The order of the levels of a linear potential with a Yukawa centre

In the continuum in three dimensions, H = −∇² + V(r) (ħ = 1, mass ½), with V(r) = r − 4e^(−0.5r)/r. A level's label starts with its number of radial nodes plus one. In what order do the lowest levels come, and how short a proof does each step have?

Bounds are rounded outwards (lower ones down, upper ones up), and each staircase's heights away from the curve that it bounds, sometimes with an extra margin. Gaps between levels come from the printed numbers.

At a fixed energy ε, w = √r times the radial function obeys w″ = Qw in the variable ln r, with Q = (ℓ + ½)² + r²(V − ε). By Sturm's theorem its zeros count the sector's levels below ε, and raising Q can only remove zeros. So a staircase above Q can prove that one level is below ε, and a staircase below Q that the next is above. The table lists consecutive levels from a validated integration, with the running number of states, not counting spin. It then gives the uncertified kinetic energy, the gap to the next level, between the middles of their intervals and relative to the lower one's kinetic energy, a separating ε, and the fewest steps found for the two staircases, with at most 60 each and round radii.

level | E between | states | ⟨T⟩ | gap | ε | steps
1s | −1.588 and −1.587 | 1 | 4.43 | 87% | 1.1 | 5 + 3
1p | 2.258 and 2.259 | 4 | 2.03 | 16% | 2.4 | 24 + 39
2s | 2.576 and 2.577 | 5 | 2.32 | 49% | 3.4 | 10 + 5
1d | 3.706 and 3.707 | 10 | 1.87 | 25% | 3.9 | 14 + 15
2p | 4.165 and 4.166 | 13 | 2.14 | 15% | 4.3 | 41 + 56
3s | 4.487 and 4.488 | 14 | 2.40 | 10% | 4.69 | 50 + 42
1f | 4.730 and 4.731 | 21 | 1.97 | 25% | 4.9 | 13 + 11
2d | 5.213 and 5.214 | 26 | 2.20 | 17% | 5.47 | 17 + 11
1g | 5.586 and 5.587 | 35 | 2.13 | – | – | –

Two of these pairs of staircases are written out below. On a step of height ±k², let a be k times its length in ln r. Then y = w′/w becomes k(y + k tanh a)/(k + y tanh a) for +k², and k(y − k tan a)/(k + y tan a) for −k². A finite first step starts w at y = k, and the last step adds a zero if it's entered with y < −k. A wall is an infinitely high step, which starts w at zero or ends the count. Each row gives the radius where a step ends, its height (proved in interval arithmetic), a, the new y and the zeros so far. The proof itself uses unrounded a and y.

For 1f < 4.9, Q = 12.25 − 4.9r² + r³ − 4r e^(−0.5r), and a staircase above Q must give at least one zero:
r | height | a | y | zeros
1.2 | 12.26 | – | 3.501 | 0
1.6 | 4.29 | 0.5959 | 2.421 | 0
1.9 | 0.93 | 0.1657 | 1.827 | 0
2.2 | −1.51 | 0.1801 | 1.261 | 0
2.5 | −3.74 | 0.2472 | 0.6640 | 0
2.8 | −5.61 | 0.2684 | 0.01156 | 0
3.6 | −6.97 | 0.6635 | −2.045 | 0
3.9 | −5.17 | 0.1820 | −2.952 | 0
4.3 | −0.84 | 0.08949 | −4.268 | 0
4.7 | 6.04 | 0.2186 | −5.971 | 0
5.3 | 21.99 | 0.5634 | −10.22 | 0
6.6 | 85.33 | 2.026 | 18.92 | 1
∞ | wall | – | – | 1

For 2d > 4.9, Q = 6.25 − 4.9r² + r³ − 4r e^(−0.5r), and a staircase below Q must give at most one zero:
r | height | a | y | zeros
0.77 | 1.7 | – | 1.304 | 0
1 | −0.1 | 0.08265 | 0.9524 | 0
1.2 | −1.8 | 0.2446 | 0.5245 | 0
1.4 | −3.4 | 0.2842 | −0.01308 | 0
1.65 | −5.5 | 0.3853 | −0.9665 | 0
2 | −8.3 | 0.5542 | −3.470 | 0
4.1 | −13.8 | 2.667 | −1.054 | 1
4.6 | −9.4 | 0.3528 | −2.499 | 1
5.2 | −2 | 0.1734 | −3.978 | 1
6.1 | 12.8 | 0.5711 | −5.000 | 1
∞ | 49.7 | – | k ≈ 7.050 | 1

For 2d < 5.47, Q = 6.25 − 5.47r² + r³ − 4r e^(−0.5r), and a staircase above Q must give at least two zeros:
r | height | a | y | zeros
0.67 | 6.3 | – | 2.510 | 0
0.94 | 2.2 | 0.5022 | 1.792 | 0
1.15 | −0.1 | 0.06376 | 1.301 | 0
1.3 | −2 | 0.1734 | 0.9070 | 0
1.45 | −3.5 | 0.2043 | 0.4720 | 0
1.6 | −5 | 0.2201 | −0.02701 | 0
1.8 | −6.5 | 0.3003 | −0.8192 | 0
2.05 | −8.5 | 0.3792 | −2.231 | 0
3 | −11 | 1.263 | 11.36 | 1
4.1 | −18.6 | 1.347 | −0.6048 | 1
4.4 | −16.4 | 0.2860 | −1.878 | 1
4.7 | −12.5 | 0.2332 | −3.110 | 1
5 | −7.1 | 0.1649 | −4.410 | 1
5.4 | 2.8 | 0.1288 | −6.334 | 1
6 | 24.2 | 0.5183 | −10.32 | 1
7.1 | 87.7 | 1.576 | 147.8 | 2
∞ | wall | – | – | 2

For 1g > 5.47, Q = 20.25 − 5.47r² + r³ − 4r e^(−0.5r), and a staircase below Q must give no zeros:
r | height | a | y | zeros
1.75 | 5.93 | – | 2.435 | 0
2.1 | 2.44 | 0.2848 | 2.003 | 0
2.4 | −0.33 | 0.07671 | 1.545 | 0
2.7 | −2.75 | 0.1953 | 1.027 | 0
3 | −4.66 | 0.2274 | 0.4752 | 0
4.2 | −6.37 | 0.8492 | −1.971 | 0
4.6 | −4.22 | 0.1869 | −2.883 | 0
5 | −0.01 | 0.008338 | −3.796 | 0
5.5 | 6.85 | 0.2495 | −4.890 | 0
6.2 | 19.75 | 0.5324 | −5.875 | 0
∞ | 47.19 | – | k ≈ 6.869 | 0